Weighted clusters for the spin-1/2 Heisenberg model on the pendant-spin star lattice, J = (1, 0.2, 0.5)

Spins 1/2 sit on the infinite star lattice with one extra site hanging from every site. Its 2D cell has twelve sites (A1 to A6, B1 to B6), and A6(0,−1) is A6 shifted by (0,−1) cells. Each cell's 15 bonds form three symmetry classes:
class 1, J₁ = 1: A1–A2, A1–A4, A2–A4, A3–A5, A3–A6, A5–A6 (making triangles)
class 2, J₂ = 0.2: A1–A6(0,−1), A2–A3, A4–A5(−1,0) (making dimers)
class 3, J₃ = 0.5: A1–B3, A2–B1, A3–B2, A4–B4, A5–B5, A6–B6 (to the pendant sites, making dimers)
H = Σ J Sᵢ·Sⱼ counts each bond once, with ħ = 1. Bound the ground-state energy per site, e.

Bounds are rounded outwards (lower ones down, upper ones up). Gaps and percentages come from the printed numbers.

Let c₁, c₂, c₃ be the means of ⟨S·S⟩ over each class. Then e = 0.5 c₁ + 0.05 c₂ + 0.25 c₃. Adding angular momenta shows 2c₁ + c₃ ≥ −5/4 on a three-arm star (A1, A2, A4, B3) and 2c₁ + c₂ + c₃ ≥ −3/2 on a four-arm star (A1, A2, A4, B3, A6(0,−1)). Multiplying by 0.2 and 0.05 and summing gives e ≥ −0.3250.

Any state bounds e from above. These repeat a unit along the given cell vectors, perhaps with commuting or disjoint gates on top, so that interval arithmetic can evaluate them on the infinite lattice.
optimized unit | repeated by | e ≤
twelve unentangled spins | (1,0) (0,1) | −0.1375 + 10⁻⁶
twelve spins with 15 commuting gates exp(−iθSᶻSᶻ), one a bond, in local axes | (1,0) (0,1) | −0.2168
one 12-site cluster | (1,0) (0,1) | −0.2548
two 12-site clusters joined by four 4-site gates | (1,0) (1,−2) | −0.2555

For Anderson's cluster bound, spread one cell's total couplings, 6 for c₁, 0.6 for c₂ and 3 for c₃, over the matching terms in a cluster, to make an operator W. Averaged over its symmetry copies, ⟨W⟩ = 12e in the ground state, so e ≥ λ/12 for its lowest eigenvalue λ. The weights can be tuned, and other terms added with weights that cancel over equivalent places, since neither changes that average. These are six of 48 clusters tried with tuned weights, each the best trade-off of bound and simplicity in its size range, except III, picked as a weaker contrast:
I, A1 with its four neighbours: A1, A6(0,−1), B3, A2, A4
II, A1 with its four neighbours and two further sites: A1, A6(0,−1), B3, A2, A4, B1, B4
III, a class-2 bond with its six neighbours: A1, A6(0,−1), B3, B6(0,−1), A2, A4, A3(0,−1), A5(0,−1)
IV, a class-1 triangle with its six neighbours: A1, A2, A4, B1, B3, B4, A3, A5(−1,0), A6(0,−1)
V, a class-1 triangle with its six neighbours and three further sites: A1, A2, A4, B1, B3, B4, A3, A5(−1,0), A6(0,−1), B2, B5(−1,0), B6(0,−1)
VI, a class-2 bond with its six neighbours and eight further sites: A1, A6(0,−1), B3, B6(0,−1), A2, A4, A3(0,−1), A5(0,−1), B1, B4, B2(0,−1), B5(0,−1), A3, A2(0,−1), A5(−1,0), A4(1,−1)

The table has certified lower bounds on e, with the number of free weights in brackets. The gap is from a row's best bound to the best trial state's energy, relative to that energy's magnitude, 0.2555.
cluster | sites | bonds by class | equal weights | tuned weights | added pair terms | added four-site terms | gap | seconds
I | 5 | 3+1+1 | −0.3146 | −0.2595 (1) | none free | none free | 1.6% | <0.1
II | 7 | 3+1+3 | −0.2608 | −0.2579 (2) | −0.2575 (5) | −0.2570 (20) | 0.59% | 0.1
III | 8 | 6+1+2 | −0.3146 | −0.2594 (1) | none free | none free | 1.5% | 0.3
IV | 9 | 3+3+3 | −0.2568 | none free | none free | none free | 0.51% | <0.1
V | 12 | 3+3+6 | −0.2791 | −0.2567 (1) | −0.2562 (2) | none free | 0.27% | 0.6
VI | 16 | 6+5+6 | −0.2571 | −0.2564 (3) | −0.2560 (12) | not run | 0.20% | 26
The 7 sites of II beat the 8 of III by 0.0024.

Number the sites of IV from 1 to 9. Equal weights put 2 for c₁ on 1–2, 1–3, 2–3; 0.2 for c₂ on 1–9, 2–7, 3–8; 1 for c₃ on 1–5, 2–4, 3–6. For total Sᶻ = 1/2, 3/2, 5/2, 7/2, 9/2, W's lowest levels are −3.0804, −3.0700, −2.4643, −1.2814, 2.4000. Interval Cholesky factorization proves W ≥ −3.0805, so e ≥ −0.2568.

The best lower bound is the table's entry for VI with added pair terms, whose certificate isn't printed. So −0.2560 ≤ e ≤ −0.2555. Diagonalizing 12 sites with periods (1,0) (0,1) gives an uncertified −0.2561, which the lower bound rules out for the infinite lattice.

Retuning cluster V, without added terms, at other values of J₂ gives these bounds, beside its uncertified means:
J₂ | e ≥ | c₁ | c₂ | c₃
−0.4 | −0.2612 | −0.21 | 0.12 | −0.58
−0.2 | −0.2563 | −0.21 | 0.07 | −0.60
0 | −0.2544 | −0.21 | 0.00 | −0.60
0.4 | −0.2638 | −0.21 | −0.19 | −0.57
0.6 | −0.2757 | −0.20 | −0.28 | −0.53
1 | −0.3119 | −0.19 | −0.43 | −0.43
Used as a trial state at another J₂, the original ground state has energy e + (0.25 c₂)(J₂ − 0.2), which can't be below that row's bound. Since e ≤ −0.2555, J₂ = 0.4 gives c₂ ≥ (−0.2638 + 0.2555)/0.05 ≥ −0.166 and J₂ = 0 gives c₂ ≤ (−0.2544 + 0.2555)/(−0.05) ≤ −0.022.